Moment hierarchy for a compass–Heisenberg-type model on a partly bond-decorated ruby lattice, K = (1, 1), J = 0.5

Spins 1/2 with Pauli matrices σ = (X, Y, Z) sit on the infinite ruby lattice with an extra site on each bond of one kind. Its 2D cell has twelve sites (A1 to A6, B1 to B6), and A5(0,−1) is A5 shifted by (0,−1) cells. Each cell's 18 bonds form two symmetry classes:
class 1, K₁ = 1: x-bonds A1–B3, A2–B1, A3–B6, A4–B4, A5–B2, A6–B5; y-bonds A1–B4, A2–B2, A3–B3, A4–B6, A5–B5, A6–B1 (making hexagons)
class 2, K₂ = 1: z-bonds A1–A2, A1–A5(0,−1), A2–A3(−1,1), A3–A6(0,−1), A4–A5(1,−1), A4–A6 (original bonds, making hexagons)
H = Σ K σᵞᵢσᵞⱼ + J Σ σᵢ·σⱼ counts each bond once, with J = 0.5. Here γ is the bond's own axis. Bound the ground-state energy per site, e.

Bounds and proved ranges are rounded outwards (lower ends down, upper ends up). Gaps and percentages come from the printed numbers.

Let k₁, k₂ be the means of ⟨σᵞσᵞ⟩ over each class and c₁, c₂ those of ⟨σ·σ⟩ over each class. Then e = k₁ + 0.5 k₂ + 0.5 c₁ + 0.25 c₂. A symmetry that permutes the bonds' axes permutes X, Y and Z with them, by a rotation that includes time reversal if the permutation is odd. One bond is diagonal in Bell states, with levels −2.5, −0.5, 1.5, 1.5. Term by term, e ≥ −(3/2) × 2.5 = −3.7500.

Any state bounds e from above. These repeat a unit along the given cell vectors, perhaps with commuting or disjoint gates on top, so that interval arithmetic can evaluate them on the infinite lattice.
optimized unit | repeated by | e ≤
twelve unentangled spins | (1,0) (0,1) | −1.2916
twelve spins with 18 commuting gates exp(−iθSᶻSᶻ), one a bond, in local axes | (1,0) (0,1) | −1.7152
one 12-site cluster | (1,0) (0,1) | −1.7395
one 12-site cluster joined by two 4-site gates | (1,0) (0,1) | −1.7684

The matrix ⟨P†Q⟩ over any list of operators is positive semidefinite in every state. A ground state averaged over symmetries keeps its energy, so entries can be equated under translations and 12 point operations, and many vanish or coincide by spin symmetries and time reversal. Optimizing over the remaining entries, or moments, is a semidefinite program, whose dual certificate is verified in interval arithmetic. Lists are centred on A1 and B1, with 1 included, and reach is the sum of an operator's sites' distances from the centre, in bonds. For example, with A1, B3, B4, A2 as sites 0 to 3, the matrix's real part includes
P \ Q | X₀ | X₁ | X₂ | iZ₀Y₂ | iZ₀Y₃
X₀ | 1 | k₁ | ⟨X₀X₂⟩ | k₁ | ⟨Y₀Y₃⟩
X₁ | k₁ | 1 | ⟨X₁X₂⟩ | 0 | 0
X₂ | ⟨X₀X₂⟩ | ⟨X₁X₂⟩ | 1 | −⟨Z₀Z₂⟩ | 0
iZ₀Y₂ | k₁ | 0 | −⟨Z₀Z₂⟩ | 1 | ⟨Y₂Y₃⟩
iZ₀Y₃ | ⟨Y₀Y₃⟩ | 0 | 0 | ⟨Y₂Y₃⟩ | 1

rung | operators added (how many at each centre) | moments | e ≥ | relative gap to −1.7684 | uncertified k₁, k₂, c₁, c₂ | seconds
1 | X, Y, Z to reach 1 (15+9); H's own bond strings to reach 1 (12+6) | 17 | −2.0916 | 18% | −0.60, −0.50, −1.89, −1.19 | <0.1
2 | X, Y, Z to reach 2 (39+27); H's own bond strings to reach 3 (36+24) | 275 | −2.0916 | 18% | −0.60, −0.50, −1.89, −1.19 | <0.1
3 | other Pauli strings on bonds to reach 1 (24+12) | 275 | −1.9865 | 12% | −0.59, −0.45, −1.76, −1.19 | <0.1
4 | products of spins two steps apart to reach 2 (126+63) | 1055 | −1.9286 | 9.1% | −0.59, −0.43, −1.72, −1.06 | 0.6
5 | three-spin products to reach 2 (162+27) | 1055 | −1.9207 | 8.6% | −0.58, −0.42, −1.72, −1.07 | 0.6
6 | X, Y, Z to reach 3 (75+63); H's own bond strings to reach 5 (84+66); other Pauli strings on bonds to reach 3 (72+48); three-spin products to reach 3 (378+189) | 3976 | −1.8629 | 5.3% | −0.55, −0.43, −1.65, −1.08 | 17
Three-spin products live on connected triples.

Starting from rung 5's −1.9207, each group of operators is either dropped or extended by one shell, and the extensions' gains were used to choose rung 6:
operators | e ≥ if dropped | next reach (how many) | moments | e ≥ if extended
X, Y, Z | −1.9207 | 3 (75+63) | 1746 | −1.8891
H's own bond strings | −1.9237 | 5 (84+66) | 2119 | −1.8946
other Pauli strings on bonds | −1.9207 | 3 (72+48) | 1698 | −1.8886
products of spins two steps apart | −1.9608 | not run | – | –
three-spin products | −1.9286 | 3 (378+189) | 1698 | −1.8694
Dropping products of spins two steps apart costs most, 0.0401 or 26% of that rung's gap. Of the extensions that were run, that of three-spin products gains most, 0.0513 or 34% of that rung's gap. Adding other Pauli strings on bonds gained 0.1051 at first, but none of that is lost by dropping them now.

Rung 6 raises the −3.7500 found by hand to −1.8629, with a separate certificate that isn't printed. So −1.8629 ≤ e ≤ −1.7684, which is 0.4768 to 0.5713 below the unentangled state's −1.2916. Diagonalizing 12 sites with periods (1,0) (0,1) gives an uncertified −1.8681, which the lower bound rules out for the infinite lattice. Minimizing and maximizing a mean under rung 5 and e ≤ −1.7684 bounds it too.
symmetry-averaged mean | rung 6, uncertified | best trial state | proved range
k₁ | −0.552 | −0.451 | −0.682 to −0.322
k₂ | −0.431 | −0.560 | −0.803 to −0.042
c₁ | −1.651 | −1.639 | not run
c₂ | −1.079 | −0.870 | −1.628 to −0.205

At other values of J, rung 5 and a state with commuting gates, its repeating unit and angles chosen afresh for each row, give these bounds, beside the rung's uncertified means:
J | e ≥ | e ≤ | relative gap | k₁ | k₂ | c₁ | c₂
−0.1 | −0.8551 | −0.7716 | 11% | −0.56 | −0.50 | 0.42 | 0.10
0.1 | −1.0312 | −0.9153 | 13% | −0.58 | −0.47 | −1.66 | −1.02
0.3 | −1.4724 | −1.3131 | 12% | −0.58 | −0.44 | −1.70 | −1.06
0.7 | −2.3718 | −2.1191 | 12% | −0.58 | −0.41 | −1.72 | −1.07
0.9 | −2.8242 | −2.5239 | 12% | −0.58 | −0.40 | −1.73 | −1.07
1.3 | −3.7312 | −3.3349 | 12% | −0.58 | −0.39 | −1.73 | −1.08